Casimir bounds for a Heisenberg magnet in a field on a graph of five sites and seven bonds

Site i has spin sᵢ and spin vector Sᵢ (ħ = 1). Enclose the lowest eigenvalue E₀ of
  H = 4S₁·S₂ + S₁·S₃ + S₁·S₄ + 4S₂·S₅ + 4S₃·S₄ + S₃·S₅ + S₄·S₅ − 8Σᵢ Sᵢᶻ, with spin 1/2 on sites 1, 3, 4 and 5; 3/2 on site 2

Giving each term its own lowest eigenvalue, E₀ ≥ −44. Larger blocks can do better, and the addition of angular momenta solves some of them.

If the spins of two groups of sites add up to p ≥ q, the scalar product of their spin vectors is at least −q(p + 1). Two groups of sites whose spins add up to p and q have, at total spin S, a scalar product of at least [S(S+1) − p(p+1) − q(q+1)]/2. When a block's field μ equals one of its allowed values of S, S(S+1)/2 − μS is least there. Allowing single bonds to take shares of the field, write H as the sum of the left sides in
  4(−S₁ᶻ) ≥ −2
  2(−S₃ᶻ) ≥ −1
  2(−S₄ᶻ) ≥ −1
  3S₁·S₂ ≥ −3·(1/2)·(5/2) = −15/4
  S₁·S₂ − 2(S₁ + S₂)ᶻ ≥ (6 − 3/4 − 15/4)/2 − 4 = −13/4
  S₁·S₃ − (S₁ + S₃)ᶻ ≥ (2 − 2·(3/4))/2 − 1 = −3/4
  S₁·S₄ − (S₁ + S₄)ᶻ ≥ −3/4
  S₂·S₅ ≥ −(1/2)·(5/2) = −5/4
  3[S₂·S₅ − 2(S₂ + S₅)ᶻ] ≥ 3[(6 − 15/4 − 3/4)/2 − 4] = −39/4
  4[S₃·S₄ − (S₃ + S₄)ᶻ] ≥ 4[(2 − 2·(3/4))/2 − 1] = −3
  S₃·S₅ − (S₃ + S₅)ᶻ ≥ −3/4
  S₄·S₅ − (S₄ + S₅)ᶻ ≥ −3/4
The shared terms add up: −4 − 1·2 − 1 − 1 = −8 for S₁ᶻ; −2 − 1 − 4 − 1 = −8 for S₃ᶻ, S₄ᶻ; 3 + 1 = 4 for S₁·S₂; −1·2 − 3·2 = −8 for S₂ᶻ; 1 + 3 = 4 for S₂·S₅; −3·2 − 1 − 1 = −8 for S₅ᶻ. So E₀ ≥ −28.

Allowing stars (a site with some of its neighbours), write H as the sum of the left sides in
  −S₃ᶻ ≥ −1/2
  −S₄ᶻ ≥ −1/2
  (3/4)[S₁·S₂ − 2(S₁ + S₂)ᶻ] ≥ (3/4)[(6 − 3/4 − 15/4)/2 − 4] = −39/16
  (3/4)[S₂·S₅ − 2(S₂ + S₅)ᶻ] ≥ (3/4)[(6 − 15/4 − 3/4)/2 − 4] = −39/16
  4[S₃·S₄ − (S₃ + S₄)ᶻ] ≥ −3
  S₁·(S₃ + S₄) − (3/2)(S₁ + S₃ + S₄)ᶻ ≥ (15/4 − 3/4 − 2)/2 − 9/4 = −7/4
  (25/8)[S₂·(S₁ + S₅) − (3/2)(S₁ + S₂ + S₅)ᶻ] ≥ (25/8)[(15/4 − 15/4 − 2)/2 − 9/4] = −325/32
  (1/8)[S₂·(S₁ + S₅) − (5/2)(S₁ + S₂ + S₅)ᶻ] ≥ (1/8)[(35/4 − 15/4 − 2)/2 − 25/4] = −19/32
  S₅·(S₃ + S₄) − (3/2)(S₃ + S₄ + S₅)ᶻ ≥ −7/4
Here −1 − 4 − 1·(3/2) − 1·(3/2) = −8 for S₃ᶻ, S₄ᶻ; 3/4 + 25/8 + 1/8 = 4 for S₁·S₂, S₂·S₅; −(3/4)·2 − 1·(3/2) − (25/8)·(3/2) − (1/8)·(5/2) = −8 for S₁ᶻ; −(3/4)·2 − (3/4)·2 − (25/8)·(3/2) − (1/8)·(5/2) = −8 for S₂ᶻ; −(3/4)·2 − (25/8)·(3/2) − (1/8)·(5/2) − 1·(3/2) = −8 for S₅ᶻ. So E₀ ≥ −185/8 = −23.125. Allowing fully connected groups gains nothing.

Allowing bipartite blocks (two groups with every bond between them), write H as the sum of the left sides in
  (1/2)(−S₃ᶻ) ≥ −1/4
  (1/2)(−S₄ᶻ) ≥ −1/4
  4[S₃·S₄ − (S₃ + S₄)ᶻ] ≥ −3
  3[S₂·(S₁ + S₅) − (3/2)(S₁ + S₂ + S₅)ᶻ] ≥ 3[(15/4 − 15/4 − 2)/2 − 9/4] = −39/4
  (S₁ + S₅)·(S₂ + S₃ + S₄) − (7/2)(S₁ + S₂ + S₃ + S₄ + S₅)ᶻ ≥ (63/4 − 2 − 35/4)/2 − 49/4 = −39/4
Here −1/2 − 4 − 1·(7/2) = −8 for S₃ᶻ, S₄ᶻ; 3 + 1 = 4 for S₁·S₂, S₂·S₅; −3·(3/2) − 1·(7/2) = −8 for S₂ᶻ, S₁ᶻ, S₅ᶻ. So E₀ ≥ −23.

For an upper bound, take the state with
  S₁ + S₅ (spin 1) and S₂ coupled to spin 3/2 up, with scalar product −1 and ⟨S₁ᶻ⟩ = ⟨S₅ᶻ⟩ = 1/5, ⟨S₂ᶻ⟩ = 11/10
  S₃ᶻ = S₄ᶻ = 1/2
In a group of sites at its largest spin p, Sᵢ acts as sᵢ/p times the group's spin, and an inner bond gives sᵢsⱼ. The moments follow from a rule: if spins p and q are coupled to total spin S with Sᶻ = S, the first has the mean z component [S(S+1) + p(p+1) − q(q+1)]/(2S + 2). A bond between separate factors of the state gives ⟨Sᵢᶻ⟩⟨Sⱼᶻ⟩. This gives ⟨H⟩ = 4·(−1/2) + (1/5)·(1/2) + (1/5)·(1/2) + 4·(−1/2) + 4·(1/2)·(1/2) + (1/2)·(1/5) + (1/2)·(1/5) − 8·(5/2) = −113/5 = −22.6.

Hence −23 ≤ E₀ ≤ −22.6, a gap of 1.8% of the trial energy's depth below the spectrum's mean (at 0). Numerically (uncertified) E₀ ≈ −22.6904, so the lower bound has 77% of the slack.